The first gap of a non-separable two-dimensional optical lattice, without searching the zone

An atom in the infinite continuum has H = −(∂x² + 0.75∂y²) + V, of period 2π in each coordinate, with

V = −0.4 C₁ − 0.6 C₂ + 0.4 C₃
C₁ = cos x
C₂ = cos y
C₃ = cos 2x cos 2y

All quantities are dimensionless, and Eₙ(k) is the nth Bloch level. Bound Δ = min E₂(k) − max E₁(k).

Bounds are rounded outwards (lower ones down, upper ones up). Percentages and bounds on Δ come from the printed numbers.

First compare with separable potentials. For factors in [−1, 1], a product falls short of 1 by at most the sum of their shortfalls, and is at most the mean of their squares. Both bounds are exact at the origin:

−1 + cos 2x + cos 2y ≤ C₃ ≤ 1/2 + (1/4) cos 4x + (1/4) cos 4y
V ≥ V₋ = −0.4 − 0.4 cos x + 0.4 cos 2x − 0.6 cos y + 0.4 cos 2y
V ≤ V₊ = 0.2 − 0.4 cos x + 0.1 cos 4x − 0.6 cos y + 0.1 cos 4y

Their bands are sums of one-dimensional bands, whose edges are periodic or antiperiodic levels. Leaving out the constants:

axis | V₋: band 1 starts above | V₋: band 2 starts above | V₊: band 1 ends below
x | −0.078 | 0.360 | 0.032
y | −0.172 | 0.304 | −0.161

So E₁ ≤ 0.2 + 0.032 − 0.161 = 0.071 and, exciting along x, E₂ ≥ −0.4 + 0.36 − 0.172 = −0.212. These bounds overlap, so they don't decide whether there is a gap.

Next put walls at x, y = ±π. Every Bloch state is allowed by free (Neumann) walls, and every state within hard (Dirichlet) walls obeys any Bloch condition. So at all k, E₂ is at least the second free level N₂, and E₁ at most the first hard level D₁. The box's states separate by parity. Term by term V ≥ −(0.4×1 + 0.6×1 + 0.4×1) = −1.4, and subdividing the cell proves V ≥ v = −1.06.

The factor cosⁿ(x/2) vanishes on the walls, and has ⟨−∂x²⟩ = n²/(8n − 4) and ⟨cos hx⟩ = n!²/[(n − h)!(n + h)!]. The product with n = 1 and 2 has kinetic energy 1/4 + 1/4, and ⟨C₁⟩ = 1/2, ⟨C₂⟩ = 2/3 and ⟨C₃⟩ = 0. So D₁ ≤ −0.100.

N₂ is the least of the second all-even free level and the other parities' lowest ones. To see how one is bounded, take the lowest that is odd only in x.

function | kinetic energy t | mean square
f₁ = sin(x/2) | 0.25 | 1/2
f₂ = sin(x/2) cos y | 1 | 1/4
f₃ = sin(3x/2) | 2.25 | 1/2
f₄ = sin(3x/2) cos y | 3 | 1/4
f₅ = sin(x/2) cos 2y | 3.25 | 1/4
f₆ = sin(3x/2) cos 2y | 5.25 | 1/4
f₇ = sin(5x/2) cos y | 7 | 1/4
f₈ = sin(3x/2) cos 3y | 9 | 1/4
f₉ = sin(5x/2) cos 2y | 9.25 | 1/4
f₁₀ = sin(5x/2) cos 3y | 13 | 1/4

C₁f₁ = −(1/2) f₁ + (1/2) f₃
C₂f₁ = f₂
C₃f₁ = −(1/2) f₆ + (1/2) f₉
Vf₁ = 0.2 f₁ − 0.6 f₂ − 0.2 f₃ − 0.2 f₆ + 0.2 f₉
C₁f₂ = −(1/2) f₂ + (1/2) f₄
C₂f₂ = (1/2) f₁ + (1/2) f₅
C₃f₂ = −(1/4) f₄ + (1/4) f₇ − (1/4) f₈ + (1/4) f₁₀
Vf₂ = −0.3 f₁ + 0.2 f₂ − 0.3 f₄ − 0.3 f₅ + 0.1 f₇ − 0.1 f₈ + 0.1 f₁₀

Orthogonal to f₁ and f₂, H ≥ t + v ≥ 2.25 − 1.06 = 1.19. So E = 0.2 is a lower bound if the Schur complement of H − E on f₁ and f₂ is nonnegative. Each other function lowers that by at most the product of its couplings over t + v − E, which leaves 1/2 × [[a, b], [b, c]], with
a = 0.25 − 0.04/0.99 − 0.02/3.99 − 0.02/7.99 ≥ 0.202
c = 0.5 − 0.045/1.74 − 0.045/1.99 − 0.005/5.74 − 0.005/7.74 − 0.005/11.74 ≥ 0.449
b = −0.3
As a > 0 and ac ≥ b², this level is at least 0.2. That is above the −0.212 from V₋.

In large bases of sines and cosines, Ritz's method and a Schur complement, with V ≥ −1.06 on the omitted functions, give:

walls | first function | its energy | lowest level | second level
free | 1 | 0 | [−0.275, −0.274] | [0.824, 0.825]
free | sin(y/2) | 0.4875 | [0.329, 0.330] | –
free | sin(x/2) | 0.45 | [0.21922, 0.21923] | –
free | sin(x/2) sin(y/2) | 0.9375 | [0.845, 0.846] | –
hard | cos(x/2) cos(y/2) | −0.0625 | [−0.13032, −0.13031] | –

So N₂ ≥ 0.21922, from the sin(x/2) level, D₁ ≤ −0.13031, and Δ ≥ 0.34953. Conversely, E₂ ≤ 0.21923 at k = (1/2, 0) and E₁ ≥ −0.13032 at (1/2, 1/2), so Δ ≤ 0.34955. Reflected in the walls, a box's states are Bloch states, and here the walls lose nothing within the precision. Smaller bases, with at least one function for each level, fall short of that upper bound on Δ as follows.

kinetic energy up to | free functions | N₂ ≥ | D₁ ≤ | Δ ≥ | relative shortfall | time
1 | 7 | −0.07 | −0.06 | −0.01 | 103% | 42 ms
2.5 | 13 | 0.208 | −0.125 | 0.333 | 4.7% | 75 ms
5 | 24 | 0.2176 | −0.1265 | 0.3441 | 1.6% | 85 ms
10 | 44 | 0.2192 | −0.1292 | 0.3484 | 0.33% | 66 ms
20 | 82 | 0.21922 | −0.13031 | 0.34953 | 0.0057% | 65 ms

Moving one pair of walls to 0 and 2π gives N₂ ≥ −0.166 and D₁ ≤ 0.253 for x; N₂ ≥ −0.24 and D₁ ≤ 0.433 for y. Each of these fails to separate the bands.